Sharing the kinetic energy among the terms of the potential −0.5/r^(3/2) − 4/r − 1/√r

In the continuum in three dimensions, H = −∇² + V(r) (ħ = 1, mass ½), with V(r) = −0.5/r^(3/2) − 4/r − 1/√r. Bound the lowest level E for ℓ = 0, ℓ = 4 and ℓ = 6 by splitting H into three one-term problems. Errors, in brackets, are relative to the binding energy.

Bounds are rounded outwards (lower ones down, upper ones up), and the scaled levels ε are rounded down. Errors come from the printed numbers.

Give each term a share x of T = −∇². The lowest level of a sum is at least the sum of the lowest levels, which by scaling are 0.0625ε/x³ for −0.5/r^(3/2), 16ε/x for −4/r and ε/x^(1/3) for −1/√r. Each ε is the level for coefficients of unit size. It depends on λ, where the centrifugal term is (λ² − ¼)/r². For −1/r, ε = −1/(1 + 2λ)². Validated node counts bound ε from below in the other cases. The best shares make ⟨T⟩ equal in the pieces' own ground states. Next, λ²/r² can have its own shares y, so that a piece's kinetic part is proportional to x(−d²/dr² − 1/(4r²)) + yλ²/r², and its own λ is λ√(y/x). The best y make the pieces agree on ⟨1/r²⟩ too. Moments are uncertified, as is a piece's slack, which is its energy in the true state minus its lowest level. Errors are measured from the middle of the true level's interval.

For ℓ = 0, λ = 0.5, and the true level has −7.90674 < E < −7.90673, ⟨T⟩ ≈ 8.71 and ⟨1/r²⟩ ≈ 18.2. With ε = −0.29863, −0.25 and −0.438042, equal shares give −0.504 − 12.000 − 0.632, or E ≥ −13.14 (66%), and ⟨T⟩ ≈ 4.54, 36.0 and 0.632. Shares 0.282, 0.672 and 0.046 give −0.832 − 5.952 − 1.223, or E ≥ −8.01 (1.3%), with ⟨T⟩ ≈ 8.85, 8.86 and 8.86, and ⟨1/r²⟩ ≈ 21.3, 17.7 and 15.7. With both kinds of share:
term | x | y | own λ | ε | level | ⟨1/r²⟩ | share of slack
−0.5/r^(3/2) | 0.19 | 0.357 | 0.68537 | −0.0892457 | −0.8132 | 18.4 | 64%
−4/r | 0.748 | 0.6111 | 0.45193 | −0.275884 | −5.9013 | 18.3 | 9%
−1/√r | 0.062 | 0.0319 | 0.35865 | −0.478903 | −1.2100 | 18.3 | 27%
This sums to E ≥ −7.925 (0.23%), so y removes 82% of the error. The radial function exp(−½r/b) has ⟨H⟩ ≈ 0.25/b² − 0.221557/b^(3/2) − 2/b − 0.66467/√b. At b = 0.17 that is 8.6505 − 3.1609 − 11.7647 − 1.6121, so E ≤ −7.887 (0.25%). The radial function exp(−½(r/b)^0.93) has ⟨H⟩ ≈ 0.1865555/b² − 0.179902/b^(3/2) − 1.7258579/b − 0.615158/√b. At b = 0.146 that is 8.75190 − 3.22483 − 11.82094 − 1.60994, so E ≤ −7.9038 (0.037%).

For ℓ = 4, λ = 4.5, and the true level has −0.4846392 < E < −0.4846391, ⟨T⟩ ≈ 0.328 and ⟨1/r²⟩ ≈ 0.0145. With ε = −0.00000809249, −0.01 and −0.159171, equal shares give −0.00001 − 0.4800 − 0.2296, or E ≥ −0.710 (47%), and ⟨T⟩ ≈ 0.000123, 1.44 and 0.230. Shares 0.0464, 0.6986 and 0.255 give −0.005063 − 0.229029 − 0.251006, or E ≥ −0.48510 (0.095%), with ⟨T⟩ ≈ 0.327, 0.328 and 0.328, and ⟨1/r²⟩ ≈ 0.0150, 0.0146 and 0.0143. With both kinds of share:
term | x | y | own λ | ε | level | ⟨1/r²⟩
−0.5/r^(3/2) | 0.022 | 0.0488 | 6.7021 | −0.000000856104 | −0.0050250 | 0.0145
−4/r | 0.638 | 0.7062 | 4.7344 | −0.0091244 | −0.2288251 | 0.0145
−1/√r | 0.34 | 0.245 | 3.8199 | −0.175049 | −0.2508033 | 0.0145
This sums to E ≥ −0.484654 (0.0031%), so y removes 97% of the error. The radial function r⁴ exp(−½(r/b)^1.1) has ⟨H⟩ ≈ 0.4563309/b² − 0.0257092/b^(3/2) − 0.5401856/b − 0.363316/√b. At b = 1.18 that is 0.3277297 − 0.0200570 − 0.4577844 − 0.3344595, so E ≤ −0.484571 (0.014%).

For ℓ = 6, λ = 6.5, and the true level has −0.31447799 < E < −0.31447798, ⟨T⟩ ≈ 0.194 and ⟨1/r²⟩ ≈ 0.00425. With ε = −0.00000101928, −1/196 and −0.127737, equal shares give −2×10⁻⁶ − 0.2449 − 0.1842, or E ≥ −0.430 (37%), and ⟨T⟩ ≈ 0.0000155, 0.735 and 0.184. Shares 0.0315, 0.6485 and 0.32 give −0.002038 − 0.125879 − 0.186753, or E ≥ −0.31467 (0.061%), with ⟨T⟩ ≈ 0.194, 0.194 and 0.195, and ⟨1/r²⟩ ≈ 0.00436, 0.00427 and 0.00421. With both kinds of share:
term | x | y | own λ | ε | level | ⟨1/r²⟩
−0.5/r^(3/2) | 0.014 | 0.0327 | 9.9340 | −0.0000000890334 | −0.00202791 | 0.00425
−4/r | 0.576 | 0.6543 | 6.9277 | −0.00453136 | −0.12587111 | 0.00425
−1/√r | 0.41 | 0.313 | 5.6793 | −0.138612 | −0.18658335 | 0.00424
This sums to E ≥ −0.3144824 (0.0014%), so y removes 98% of the error. The radial function r⁶ exp(−½(r/b)^1.1) has ⟨H⟩ ≈ 0.48377925/b² − 0.0160501/b^(3/2) − 0.3973287/b − 0.312614/√b. At b = 1.58 that is 0.1937908 − 0.0080815 − 0.2514739 − 0.2487023, so E ≤ −0.314466 (0.0038%).